Is Seidl's plan optimal for three electrons with a softened Coulomb repulsion?

On a continuous line, the unit cells from x = 0 to 6 have constant densities ρ = A 0.85, B 0.6, C 0.85, D 0.4, E 0.2, F 0.1. Pairs at distance d repel with w = 1/√(d² + 12.25). V is the least mean repulsion of any plan, a joint distribution of the 3 positions with density ρ.

Bounds on V are rounded outwards (lower ones down, upper ones up), and percentages come from the printed numbers. Numbers after “at least” are rounded down, and those after “within” up, as is the constant κ.

With ∫xρ = 6.3 and ∫x²ρ = 19.10, the mean d² of a pair is at most (19.10 − 39.69/3) = 5.87, which would need a fixed centre of mass. As w is falling and convex in d², V ≥ 0.704.

The running totals of ρ are 0.85, 1.45, 2.3, 2.7, 2.9, 3. Seidl's plan puts particles where they reach t, t + 1 and t + 2, for t uniform in (0, 1), moving linearly through
t | positions | repulsion, at the unrounded positions
0 | 0, 1.25, 2.65 | 0.762
0.3 | 0.35, 1.75, 3 | 0.762
0.45 | 0.53, 2, 3.38 | 0.751
0.7 | 0.82, 2.29, 4 | 0.732
0.85 | 1, 2.47, 4.75 | 0.698
0.9 | 1.08, 2.53, 5 | 0.688
1 | 1.25, 2.65, 6 | 0.641
Integrating over t gives V ≤ 0.7358451. The plan would be optimal if w were convex in d, but w is concave below d ≈ 2.47. The tangent at d = 4.46 stays under w down to 0, and using it on that stretch makes w convex and gives V ≥ 0.7047358. The two differ because neighbours come within 1.25.

A plan on cell centres becomes a continuous one, with the same distances, when all particles slide together across their cells. This one gives V ≤ 0.7346:
probability | cells | d | repulsion, rounded
0.15 | ABD | 1, 3, 2 | 0.2747 + 0.2169 + 0.2481 = 0.7397
0.15 | ABE | 1, 4, 3 | 0.2747 + 0.1881 + 0.2169 = 0.6797
0.3 | ACC | 2, 2, 0 | 0.2481 + 0.2481 + 0.2857 = 0.7819
0.25 | ACD | 2, 3, 1 | 0.2481 + 0.2169 + 0.2747 = 0.7397
0.05 | BBE | 0, 3, 3 | 0.2857 + 0.2169 + 0.2169 = 0.7195
0.1 | BBF | 0, 4, 4 | 0.2857 + 0.1881 + 0.1881 = 0.6619

For a lower bound, take any plan and round each coordinate up or down at random, independently and without bias, to a mesh of spacing h. That adds a variance of h²/6 on average, so if w″ ≤ κ the repulsion rises by at most κh²/6 for each pair, or κh²/2 in all. Here w″ peaks at d² = 18.375, and κ = 0.00473 suffices. Whatever the plan, each cell's weight goes equally to its ends, giving node occupations m. So for any potential u on the nodes, the rounded plan costs at least the mesh bound, Σmu + min(repulsion − Σu), minimized over all their configurations. For h = 1, with an optimal u rounded:
x = 0, 1, 2, 3, 4, 5, 6: m = 0.425, 0.725, 0.725, 0.625, 0.3, 0.15, 0.05; u = 0.113, 0.1708, 0.1909, 0.1708, 0.113, 0.0531, 0
Rounded down, Σmu is 0.45887 and the minimum is 0.26497, with particles at 0, 3 and 3.

Finer meshes, with upper bounds from sliding plans across cells of side h (the best of which stands for V in gap/V), give
h | nodes | mesh bound | κh²/2, rounded up | V ≥ | V ≤ | gap/V | time
1 | 7 | 0.7238 | 0.0024 | 0.7214 | 0.7346 | 1.8% | <0.01 s
1/2 | 13 | 0.7271 | 0.0006 | 0.7265 | 0.7301 | 0.49% | <0.01 s
1/4 | 25 | 0.72823 | 0.00015 | 0.72808 | 0.72891 | 0.11% | 0.01 s
1/8 | 49 | 0.728489 | 0.000037 | 0.728452 | 0.728660 | 0.029% | 0.03 s
1/16 | 97 | 0.728550 | 0.000010 | 0.728540 | 0.728594 | 0.0074% | 0.08 s
1/32 | 193 | 0.7285665 | 0.0000024 | 0.7285641 | 0.7285773 | 0.0018% | 0.4 s

In the finest mesh plan, particles can coincide, and the centre of mass has variance 0.081, against 0.28 in Seidl's. A particle's mean distance to its nearest neighbour, by its cell, is (uncertified)
cell | A | B | C | D | E | F
Seidl's plan | 1.41 | 1.33 | 1.41 | 1.45 | 2.09 | 2.91
mesh plan | 1.62 | 0.59 | 0.58 | 1.47 | 3.06 | 3.82

The best of these bounds are 0.7285641 ≤ V ≤ 0.7285773, so Seidl's plan is too high by at least 0.99%. Changing the range in w = 1/√(d² + s), and taking the better of the mesh h = 1/16 and the bounds from Seidl's plan:
s | V ≥ | V ≤ | Seidl's plan | which is
1 | 1.418303 | 1.418309 | 1.418309 | within 0.00043%, but not proved optimal
4 | 1.06204 | 1.06221 | 1.06650 | too high by at least 0.40%
30.25 | 0.504180 | 0.504199 | 0.507676 | too high by at least 0.68%
110.25 | 0.278751 | 0.278755 | 0.279568 | too high by at least 0.29%